A correlation in the three-level solid-on-solid model on the hyperkagome lattice

The infinite hyperkagome lattice has sites A to F in each cell (x,y,z). The bonds are A–B(1,0,0), A–C, A–D, A–F(0,0,−1), B–C, B–E, B–F(−1,0,−1), C–D, C–E, D–E(0,−1,0), D–F, E–F(0,1,0) and their translates, where a bare letter means cell 0. Each site has a height h = 0 to 2, with steps gᵢⱼ = |hᵢ − hⱼ|, and eᵢ is 1 at either wall (h = 0 or 2) and 0 between them. The Boltzmann weight has a factor (1/2)^gᵢⱼ for each bond and (3/4)^eᵢ for each site. Bound ⟨gᵢⱼ⟩ on sites B and C, averaged over the lattice's symmetries, in any periodic Gibbs state.

Bounds are rounded outwards (lower ones down, upper ones up), and the gaps between them come from the printed numbers.

Averaging over lattice symmetries and reflecting the heights keeps a state Gibbs. In a Gibbs state any finite set of free sites has Boltzmann probabilities given its boundary (the Dobrushin–Lanford–Ruelle equations), but the boundary's distribution is unknown. So any quantity's average lies between its least and greatest conditional mean, and terms that average to zero by symmetry may be added to it first. The tables give these conditional means, with one boundary state for each distinct row of means, and in each ⟨X⟩ is the wanted average.

Let site 0 = A be free, with the boundary 1 = B(1,0,0), 2 = C, 3 = D, 4 = F(0,0,−1). Take X = (g₀₁ + g₀₂ + g₀₃ + g₀₄)/4, Y = e₀, V = (e₁ + e₂ + e₃ + e₄)/4 and W = (g₁₄ + g₂₃)/2. By symmetry ⟨Y⟩ = ⟨V⟩ and ⟨X⟩ = ⟨W⟩.
boundary | odds 0:1:2 | X | Y | V | W | X − (1/47)(Y − V) + (19/24)(X − W) | X + (17/5)(Y − V) + (3/28)(X − W)
0000 | 768:64:3 | 14/167 | 771/835 | 1 | 0 | 0.152 | −0.168
0001 | 192:64:3 | 0.391 | 195/259 | 3/4 | 1/2 | 0.305 | 0.389
0002 | 48:16:3 | 89/134 | 51/67 | 1 | 1 | 0.403 | −0.184
0011 | 48:64:3 | 121/230 | 51/115 | 1/2 | 1 | 0.152 | 0.283
0012 | 12:16:3 | 99/124 | 15/31 | 3/4 | 3/2 | 0.249 | −0.182
0022 | 3:4:3 | 1 | 3/5 | 1 | 2 | 0.217 | −0.467
0110 | 48:64:3 | 121/230 | 51/115 | 1/2 | 0 | 0.944 | 0.3903
0111 | 12:64:3 | 115/316 | 15/79 | 1/4 | 1/2 | 0.257 | 0.145
0112 | 3:16:3 | 7/11 | 3/11 | 1/2 | 1 | 0.353 | −0.175
0120 | 12:16:3 | 99/124 | 15/31 | 3/4 | 1/2 | 1.040 | −0.074
0220 | 3:4:3 | 1 | 3/5 | 1 | 0 | 1.800 | −0.253
1111 | 3:64:3 | 3/35 | 3/35 | 0 | 0 | 0.1517 | 0.386
X − (1/47)(Y − V) + (19/24)(X − W) is least at 1111, so ⟨X⟩ ≥ 0.1517. X + (17/5)(Y − V) + (3/28)(X − W) is greatest at 0110, so ⟨X⟩ ≤ 0.3903.

Let sites 0 = F(0,0,−1), 1 = A and 2 = B(1,0,0) be free, with the boundary 3 = D(0,0,−1), 4 = E(0,−1,−1), 5 = C, 6 = D, 7 = C(1,0,0), 8 = E(1,0,0). Take X = (g₀₁ + g₀₂ + g₁₂)/3, Y = (e₀ + e₁ + e₂)/3, V = (e₃ + e₄ + e₅ + e₆ + e₇ + e₈)/6 and W = (g₃₄ + g₅₆ + g₇₈)/3. By symmetry ⟨Y⟩ = ⟨V⟩ and ⟨X⟩ = ⟨W⟩.
boundary | X | Y | V | W | X + (1/70)(Y − V) + (5/36)(X − W) | X + (5/4)(Y − V) − (4/25)(X − W)
000000 | 0.181355 | 0.869492 | 1 | 0 | 0.20468 | −0.011
000001 | 0.2950 | 0.7443 | 5/6 | 1/3 | 0.288 | 0.190
000002 | 0.3414 | 0.7456 | 1 | 2/3 | 0.293 | 0.075
000011 | 0.4434 | 0.5807 | 2/3 | 0 | 0.504 | 0.265
000012 | 0.5108 | 0.5989 | 5/6 | 1/3 | 0.532 | 0.189
000022 | 0.686 | 0.646 | 1 | 0 | 0.776 | 0.134
000101 | 0.357 | 0.574 | 2/3 | 2/3 | 0.313 | 0.291
000102 | 0.405 | 0.580 | 5/6 | 1 | 0.319 | 0.184
000111 | 0.417091 | 0.410583 | 1/2 | 1/3 | 0.427 | 0.29192
000112 | 0.4827 | 0.4386 | 2/3 | 2/3 | 0.454 | 0.227
000122 | 0.6417 | 0.5065 | 5/6 | 1/3 | 0.680 | 0.184
000202 | 0.4533 | 0.5942 | 1 | 4/3 | 0.325 | 0.087
000211 | 0.4642 | 0.4281 | 2/3 | 2/3 | 0.433 | 0.198
000212 | 0.526 | 0.470 | 5/6 | 1 | 0.455 | 0.148
000222 | 0.6591 | 0.5615 | 1 | 2/3 | 0.652 | 0.112
001111 | 0.398 | 0.288 | 1/3 | 0 | 0.453 | 0.278
001112 | 0.463 | 0.327 | 1/2 | 1/3 | 0.479 | 0.226
001122 | 0.613 | 0.417 | 2/3 | 0 | 0.695 | 0.203
001212 | 0.5222 | 0.3866 | 2/3 | 2/3 | 0.498 | 0.195
010101 | 0.328 | 0.384 | 1/2 | 1 | 0.233 | 0.291
010102 | 180/479 | 0.4024 | 2/3 | 4/3 | 0.239 | 0.199
010111 | 0.3074 | 0.2533 | 1/3 | 2/3 | 0.256 | 0.265
010112 | 0.373 | 0.294 | 1/2 | 1 | 0.283 | 0.216
010202 | 0.4177 | 0.4356 | 5/6 | 5/3 | 0.239 | 0.120
010211 | 0.3563 | 0.2847 | 1/2 | 1 | 0.264 | 0.190
010212 | 0.4130 | 0.3467 | 2/3 | 4/3 | 0.281 | 0.160
011111 | 0.248 | 0.168 | 1/6 | 1/3 | 0.236 | 0.263
011112 | 0.3149 | 0.2176 | 1/3 | 2/3 | 0.264 | 0.227
020202 | 0.432 | 0.497 | 1 | 2 | 0.207 | 0.054
020211 | 36/91 | 0.3369 | 2/3 | 4/3 | 0.261 | 0.133
021111 | 0.2997 | 0.2095 | 1/3 | 2/3 | 0.247 | 0.204
111111 | 0.1787 | 0.1125 | 0 | 0 | 0.205 | 0.291
X + (1/70)(Y − V) + (5/36)(X − W) is least at 000000, so ⟨X⟩ ≥ 0.2046. X + (5/4)(Y − V) − (4/25)(X − W) is greatest at 000111, so ⟨X⟩ ≤ 0.2920.

Using every such identity gives a linear program for the boundary states' probabilities. Each row below adds one set of free sites, which replaces any that it contains. Gaps are relative to |⟨gᵢⱼ⟩ − 8/9|, the distance from random states, which is 0.626 at the last row's midpoint.
region added | unknowns | ⟨gᵢⱼ⟩ ≥ | ⟨gᵢⱼ⟩ ≤ | gap | time
each single site | 17 | 0.152 | 0.357 | 33% | 0.01 s
A, B(1,0,0) | 70 | 0.210 | 0.298 | 14% | 0.02 s
F(0,0,−1), A, B(1,0,0) | 76 | 0.210 | 0.284 | 12% | 0.02 s
A, C, B(1,0,0) | 272 | 0.228 | 0.280 | 8.3% | 0.1 s
A, C, D, B(1,0,0) | 1,094 | 0.253 | 0.273 | 3.2% | 4 s

In row 4, the range is [0.178, 0.686] from one region and its own symmetries alone, [0.179, 0.336] with identities between single sites and [0.228, 0.281] with those between pairs. The largest shifts, in total variation, that each neighbour alone can cause in a site's distribution sum to as much as 4×279/670 ≈ 1.67, so Dobrushin's criterion does not apply. With the weight (1/2)^(gᵢⱼ) changed to w^(gᵢⱼ), row 4 gives [0.005, 0.328] at w = 1/5, [0.046, 0.293] at w = 1/3, [0.486, 0.533] at w = 2/3 and [0.658, 0.679] at w = 4/5.